Young-diagram inequalities for an SU(3) strip with two sites, one pentagon and one hexagon per cell

For each n ∈ ℤ, the sites aₙ and bₙ have three states (colours), P swaps two sites, and

H = Σₙ [2 [P(aₙ, bₙ) + P(bₙ, aₙ₊₁)] + 3 P(aₙ, aₙ₊₂)].

Bound the ground-state energy per cell, e, in exact rationals.

Bounds and percentage ranges are rounded outwards (lower ends down, upper ends up), but values after ≈ are rounded to the nearest. The gap and percentages come from the printed bounds.

Averaged over n, let x = ⟨P(aₙ, bₙ) + P(bₙ, aₙ₊₁)⟩/2 and y = ⟨P(aₙ, aₙ₊₂)⟩, so that e = 4x + 3y. A block here is two groups of sites, with one coupling inside each and one between them. The sum P(A) of all swaps in a group equals Σ(column − row) over the boxes of its Young diagram, which has at most three rows and is written by row lengths. The swaps across are P(A; B) = P(A ∪ B) − P(A) − P(B), and α⊗β → γ gives the diagrams of A, B and A ∪ B. A block's lowest level, averaged over its images under the lattice's symmetries, is a linear inequality on the means, and a linear program combines these.

Single bonds give x ≥ −1 and y ≥ −1, so e ≥ −4 − 3 = −7. Such blocks of three gain nothing in x and y alone.

Blocks of four sites:
- P(a₁, b₂, b₃; a₃) is least for [21]⊗[1] → [211], at −2 − 0 = −2, so 2x + y ≥ −2 (the last optimum had −3).
- P(a₁, b₂, a₅; a₃) is least for [21]⊗[1] → [211], at −2 − 0 = −2, so x + 2y ≥ −2 (was −3).
Then e = (5/3)(2x + y) + (2/3)(x + 2y) ≥ −10/3 − 4/3 = −14/3 ≈ −4.6667. An optimal point is x = −2/3, y = −2/3.

Blocks of five sites:
- P(a₁, b₂, b₃, a₅; a₃) is least for [22]⊗[1] → [221], at −2 − 0 = −2, tied with [31]⊗[1] → [311], so x + y ≥ −1 (was −4/3).
Then e = 2(x + y) + (2x + y) ≥ −2 − 2 = −4. An optimal point is x = −1, y = 0. Such blocks of six gain nothing in x and y alone.

Bring in the uncoupled p = ⟨P(aₙ, aₙ₊₁)⟩, which must cancel in the end:
- P(a₁, a₂, b₂, b₃, a₅; a₃) is least for [32]⊗[1] → [321], at 0 − 2 = −2, tied with [41]⊗[1] → [411], so 2x + 2y + p ≥ −2.
- 2P(a₁, a₂; b₁) − P(a₁, a₂) is least for [11]⊗[1] → [111], at 2(−3 + 1) − (−1) = −3, tied with [2]⊗[1] → [21], so 4x − p ≥ −3.
Then e = (5/2)(x + y) + (1/4)(2x + 2y + p) + (1/4)(4x − p) ≥ −5/2 − 1/2 − 3/4 = −15/4 = −3.75. An optimal point is x = −3/4, y = −1/4, p = 0.

All two-group blocks of up to six among nine consecutive sites (ordered a₁, b₁, a₂, …), with 12 unknowns, stay at −15/4. The uncoupled p was picked with hindsight, by trying subsets of the means in this program's certificate.

From above, take products of antisymmetrized blocks. A swap is −1 inside one, and between blocks its mean is the chance of equal colours. Periods of 1, 2, 3 and 4 cells were searched.
- Single sites, repeated every three cells: give colour 1 to a₁, b₂, colour 2 to b₁, a₃ and colour 3 to a₂, b₃. Then x = 0 and y = 0, so e ≤ 0.
- Pairs, repeated every four cells: antisymmetrize b₁a₂ in colours {1, 2} and a₃b₃ in colours {1, 2}; give colour 1 to b₄ and colour 3 to a₁, b₂, a₄. Then x = (6×0 − 2×1)/8 = −1/4 and y = 0, so e ≤ −1.
- Up to three sites, repeated every three cells: antisymmetrize a₁a₃b₃ in a singlet and b₁a₂b₂ in a singlet. Then x = (3×1/3 − 3×1)/6 = −1/3 and y = (−1 + 2×1/3)/3 = −1/9, so e ≤ −5/3 ≈ −1.6667.

Numerically, weighted clusters of 9 sites certify e ≥ −3.506 (0.5 s), and a matrix-product state of bond dimension 32 certifies e ≤ −2.938 (2 s). The gap between the rational bounds −15/4 and −5/3 is 2.083, about 40% of the best upper bound's depth below the infinite-temperature energy of 7/3. By the numerical bounds, the rational lower bound's own error is 11 to 39% of that gap.

The matrix-product state has x = −0.555, y = −0.240 and p = 0.265 (uncertified).

With coupling J on the y bonds, e = 4x + Jy. Leaving out the uncoupled pairs, the inequalities above give:

J | optimal x, y | e ≥
0 to 4 | −1, 0 | −4
4 to 8 | 0, −1 | −J